Landau levels with both Rashba and Dresselhaus coupling

An electron in the continuum plane has H = ½π² + 0.2(σ_xπ_y − σ_yπ_x) + ½(σ_xπ_x − σ_yπ_y) − 0.125σ_z, with π = p + 0.25(−y, x) for a field B = 0.5, Pauli matrices σ and ħ = m = e = 1. With n the Landau index, the parity (−1)ⁿσ_z is conserved. Enclose E, the third Landau level of parity −1.

Bounds, including intermediate ones, are rounded outwards (lower ones down, upper ones up). Relative gaps and percentages come from the printed numbers.

The state (n, σ_z) has energy ½(n + ½) − 0.125σ_z. The Rashba term joins (n, ↑) to (n + 1, ↓), with the squared element 2·0.5·0.2²(n + 1) = 0.04(n + 1). The Dresselhaus term joins (n, ↓) to (n + 1, ↑), with 0.25(n + 1). The sector is a chain with energies aᵢ and bonds bᵢ from i to i + 1:
i | n, spin | aᵢ | bᵢ²
0 | 0, ↓ | 0.375 | 0.25
1 | 1, ↑ | 0.625 | 0.08
2 | 2, ↓ | 1.375 | 0.75
3 | 3, ↑ | 1.625 | 0.16
4 | 4, ↓ | 2.375 | 1.25
5 | 5, ↑ | 2.625 | 0.24
6 | 6, ↓ | 3.375 | 1.75
7 | 7, ↑ | 3.625 | 0.32
8 | 8, ↓ | 4.375 | 2.25
9 | 9, ↑ | 4.625 | 0.4
10 | 10, ↓ | 5.375 | 2.75
11 | 11, ↑ | 5.625 | 0.48

Cutting the chain gives upper bounds. For lower bounds, Cauchy–Schwarz trades each bond b of the tail for shifts −w and −b²/w of its two sites. If the tail then stays above ε, there are at most as many levels below ε as negative pivots dᵢ = aᵢ − ε − bᵢ²/dᵢ₊₁.

Keep 5 sites, with w alternating between 0.88 and 0.17 from b₄ on. Site 5 becomes 2.625 − 0.17 − 1.25/0.88 ≥ 1.034, and site 6 becomes 3.375 − 0.88 − 0.24/0.17 ≥ 1.083. Every two sites these rise by 0.43 and 0.53. At ε = 1.033:
  d₄ = 1.342 − 0.88 ≈ 0.462
  d₃ = 0.592 − 0.16/0.462 ≈ 0.2457
  d₂ = 0.342 − 0.75/0.2457 ≈ −2.71
  d₁ = −0.408 + 0.08/2.71 ≈ −0.3785
  d₀ = −0.658 + 0.25/0.3785 ≈ 0.0025
With two negative pivots, E ≥ 1.033. The plain cut at ε = 1.054 has
  d₄ = 1.321
  d₃ = 0.571 − 0.16/1.321 ≈ 0.44988
  d₂ = 0.321 − 0.75/0.44988 ≈ −1.3461
  d₁ = −0.429 + 0.08/1.3461 ≈ −0.36957
  d₀ = −0.679 + 0.25/0.36957 ≈ −0.0025
With three negative pivots, E ≤ 1.054.

Keep 10 sites, with w alternating between 0.11 and 0.62 from b₉ on. Site 10 becomes 5.375 − 0.62 − 0.4/0.11 ≥ 1.11863636, and site 11 becomes 5.625 − 0.11 − 2.75/0.62 ≥ 1.07951612. Every two sites these rise by 0.27 and 0.19. At ε = 1.03455778:
  d₉ = 3.59044222 − 0.11 ≈ 3.480442
  d₈ = 3.34044222 − 2.25/3.480442 ≈ 2.693973
  d₇ = 2.59044222 − 0.32/2.693973 ≈ 2.4716585
  d₆ = 2.34044222 − 1.75/2.4716585 ≈ 1.6324156
  d₅ = 1.59044222 − 0.24/1.6324156 ≈ 1.4434208
  d₄ = 1.34044222 − 1.25/1.4434208 ≈ 0.4744439
  d₃ = 0.59044222 − 0.16/0.4744439 ≈ 0.2532053
  d₂ = 0.34044222 − 0.75/0.2532053 ≈ −2.621581
  d₁ = −0.40955778 + 0.08/2.621581 ≈ −0.379041843
  d₀ = −0.65955778 + 0.25/0.379041843 ≈ 0.0000000092
With two negative pivots, E ≥ 1.03455778. The plain cut at ε = 1.03455848 has
  d₉ = 3.59044152
  d₈ = 3.34044152 − 2.25/3.59044152 ≈ 2.71377764
  d₇ = 2.59044152 − 0.32/2.71377764 ≈ 2.472524711
  d₆ = 2.34044152 − 1.75/2.472524711 ≈ 1.632662952
  d₅ = 1.59044152 − 0.24/1.632662952 ≈ 1.4434424105
  d₄ = 1.34044152 − 1.25/1.4434424105 ≈ 0.4744561569
  d₃ = 0.59044152 − 0.16/0.4744561569 ≈ 0.2532133111
  d₂ = 0.34044152 − 0.75/0.2532133111 ≈ −2.621488075
  d₁ = −0.40955848 + 0.08/2.621488075 ≈ −0.3790414615
  d₀ = −0.65955848 + 0.25/0.3790414615 ≈ −0.000000027
With three negative pivots, E ≤ 1.03455848.

In exact arithmetic, with gaps relative to the cyclotron energy 0.5:
sites | first w | lower | upper | relative gap | seconds
3 | 1.2 | 0.65 | 1.50 | 1.7 | 0.04
4 | 0.5 | 0.95 | 1.07 | 0.24 | 0.04
5 | 0.88 | 1.033 | 1.054 | 0.042 | 0.04
6 | 0.15 | 1.0344 | 1.0383 | 0.0078 | 0.04
8 | 0.12 | 1.034556 | 1.034646 | 1.8e-4 | 0.03
10 | 0.11 | 1.03455778 | 1.03455848 | 1.4e-6 | 0.04
12 | 0.11 | 1.0345578001 | 1.0345578030 | 5.8e-9 | 0.03

The eigenstate's weights on sites 0 to 9 are about 0.3050, 0.5307, 0.0062, 0.0723, 0.0513, 0.0308, 0.0028, 8.0e-4, 3.5e-5 and 6.5e-6 (uncertified). They give ⟨σ_z⟩ ≈ 0.269. Second-order perturbation theory from site 2 gives 1.375 + 0.08/0.75 − 0.75/0.25 ≈ −1.518, which is below the best lower bound by 511% of 0.5.

The first three levels of each parity:
parity | level | lower | upper
+1 | 1 | 0.01648 | 0.01649
+1 | 2 | 0.32789 | 0.32790
+1 | 3 | 0.91896 | 0.91897
−1 | 1 | −0.04884 | −0.04883
−1 | 2 | 0.53876 | 0.53877
−1 | 3 | 1.03455 | 1.03456
The ground level has parity −1, and the first gap lies between 0.06531 and 0.06533, against 0.25 without spin–orbit coupling.